Consistent marginals for the spin-(½, 1) XXZ comb

Each cell n ∈ ℤ has spins aₙ and bₙ of lengths ½ and 1 (ħ = 1), and

H = Σₙ [aˣₙaˣₙ₊₁ + aʸₙaʸₙ₊₁ + 0.5 aᶻₙaᶻₙ₊₁ − 0.75 (aˣₙbˣₙ + aʸₙbʸₙ) − 0.375 aᶻₙbᶻₙ].

Bound the ground-state energy per cell, e, by requiring a cluster's density matrix to look translation invariant.

Gaps and percentages come from the printed, rounded numbers, unless stated otherwise.

On the consecutive sites a₁, b₁, a₂, b₂, a₃ (written a₁…a₃), sharing each term equally among its copies gives

K = (1/2) (aˣ₁aˣ₂ + aʸ₁aʸ₂ + aˣ₂aˣ₃ + aʸ₂aʸ₃) + (1/4) (aᶻ₁aᶻ₂ + aᶻ₂aᶻ₃) − (3/8) (aˣ₁bˣ₁ + aʸ₁bʸ₁ + aˣ₂bˣ₂ + aʸ₂bʸ₂) − (3/16) (aᶻ₁bᶻ₁ + aᶻ₂bᶻ₂),

whose translates add up to H. The sectors of K begin at −0.7568 for total Sᶻ = ±½ (18 states), −0.702 for ±3/2 (12), −0.557 for ±5/2 (5) and −0.0625 for ±7/2 (1). So e ≥ −0.7568 (bounds are verified and rounded outwards). Averaged over translations, the true state has the same reduced density matrix (marginal) on a₁b₁a₂ and a₂b₂a₃, and minimizing ⟨K⟩ under that condition raises the bound to −0.7333. To see what matters, each row below requires one more operator to have the same mean on all its copies in the cluster. Each was picked for its gain and simplicity, from up to 13 tried at that step.

operator | copies' means in the previous optimal density matrix | e ≥ | part of the full gain so far | lost if only this row is dropped (from unrounded values)
aˣₙbˣₙ + aʸₙbʸₙ | 0.61, 0.50 | −0.7492 | 32% | 28%
bˣₙaˣₙ₊₁ + bʸₙaʸₙ₊₁ | −0.44, −0.57 | −0.7393 | 74% | 14%
aᶻₙbᶻₙ | −0.057, −0.075 | −0.7373 | 83% | 8%
(bᶻₙ)² | 0.439, 0.368 | −0.7365 | 86% | 2%
aᶻₙaᶻₙ₊₁ | −0.075, −0.080 | −0.7364 | 87% | 13%
aˣₙaˣₙ₊₁ + aʸₙaʸₙ₊₁ | −0.319, −0.309 | −0.7338 | 98% | 13%
bᶻₙaᶻₙ₊₁ | −0.041, −0.034 | −0.7334 | 99.6% | 2%

The multipliers of these conditions add terms that cancel between translates. Rounded, they give the certificate

K′ = −0.08 (aˣ₁aˣ₂ + aʸ₁aʸ₂) + 1.08 (aˣ₂aˣ₃ + aʸ₂aʸ₃) + 1.04 aᶻ₁aᶻ₂ − 0.54 aᶻ₂aᶻ₃ − 0.06 (aˣ₁bˣ₁ + aʸ₁bʸ₁) − 0.69 (aˣ₂bˣ₂ + aʸ₂bʸ₂) − 0.04 aᶻ₁bᶻ₁ − 0.335 aᶻ₂bᶻ₂ + 0.28 (bˣ₁aˣ₂ + bʸ₁aʸ₂) − 0.28 (bˣ₂aˣ₃ + bʸ₂aʸ₃) + 0.02 (bᶻ₁)² − 0.02 (bᶻ₂)² − 0.1 bᶻ₁aᶻ₂ + 0.1 bᶻ₂aᶻ₃.

The sectors of K′ begin at −0.7343 for total Sᶻ = ±½, −0.684 for ±3/2, −0.577 for ±5/2 and −0.0625 for ±7/2. So e ≥ −0.7343. The last row's −0.7334 uses the multipliers before rounding, and the full −0.7333 uses all the conditions, in separate certificates.

Matrix-product states of bond dimension χ give e ≤ −0.696 (χ = 2), −0.702 (χ = 4) and −0.703 (χ = 8 to 32). The best product state found has −0.6250, so the correlation energy is about 0.0780. The table's three lower bounds impose no condition, equal means for the terms of H, and equal marginals. The gap from the third to −0.703 is given relative to the correlation energy.

best cluster tried of each length | states | no condition | terms of H | marginals | gap | time
a₁b₁a₂ | 12 | −0.865 | −0.865 | −0.865 | 208% | 0.4 s
a₁…b₂ | 36 | −0.827 | −0.827 | −0.827 | 159% | 0.06 s
a₁…a₃ | 72 | −0.7568 | −0.747 | −0.7333 | 39% | 0.1 s
a₁…b₃ | 216 | −0.747 | −0.741 | −0.721 | 23% | 0.2 s
b₁…b₄ | 648 | −0.747 | −0.741 | −0.715 | 15% | 2 s

Hence −0.715 ≤ e ≤ −0.703. The lower bound comes from the marginals on b₁…b₄, by a separate certificate that is not printed. On b₁…b₄, operators outside H close 68% of the gap left at −0.741.

uncertified mean | optimum on 5 spins | on 7 | trial state
aˣₙaˣₙ₊₁ + aʸₙaʸₙ₊₁ | −0.317 | −0.303 | −0.290
aᶻₙaᶻₙ₊₁ | −0.077 | −0.065 | −0.065
aˣₙbˣₙ + aʸₙbʸₙ | 0.528 | 0.540 | 0.542
aᶻₙbᶻₙ | −0.049 | −0.069 | −0.068
bˣₙaˣₙ₊₁ + bʸₙaʸₙ₊₁ | −0.520 | −0.494 | −0.482
(bᶻₙ)² | 0.415 | 0.416 | 0.429
bᶻₙaᶻₙ₊₁ | −0.039 | −0.023 | −0.017

The optimum has entropy 1.02 bits on a₁…a₃ but 1.77 on a₁b₁a₂, a drop that no translation-invariant state can have. On b₁…b₄ the drop is 0.79 bits.

With coefficient g on O = aᶻₙbᶻₙ, equal marginals within a₁…b₃ and freshly optimized trial states with χ ≤ 16 give:

g | e ≥ | e ≤ | product state | gap | ⟨O⟩ at the optimum | in the trial state
−0.1875 | −0.737 | −0.718 | −0.625 | 20% | −0.099 | −0.097
−0.375 | −0.721 | −0.703 | −0.6250 | 23% | −0.073 | −0.068
−0.5625 | −0.710 | −0.693 | −0.625 | 25% | −0.040 | −0.034
−0.75 | −0.706 | −0.691 | −0.625 | 23% | 0.003 | 0.013
−1.125 | −0.7861 | −0.7811 | −0.6875 | 5.3% | 0.402 | 0.420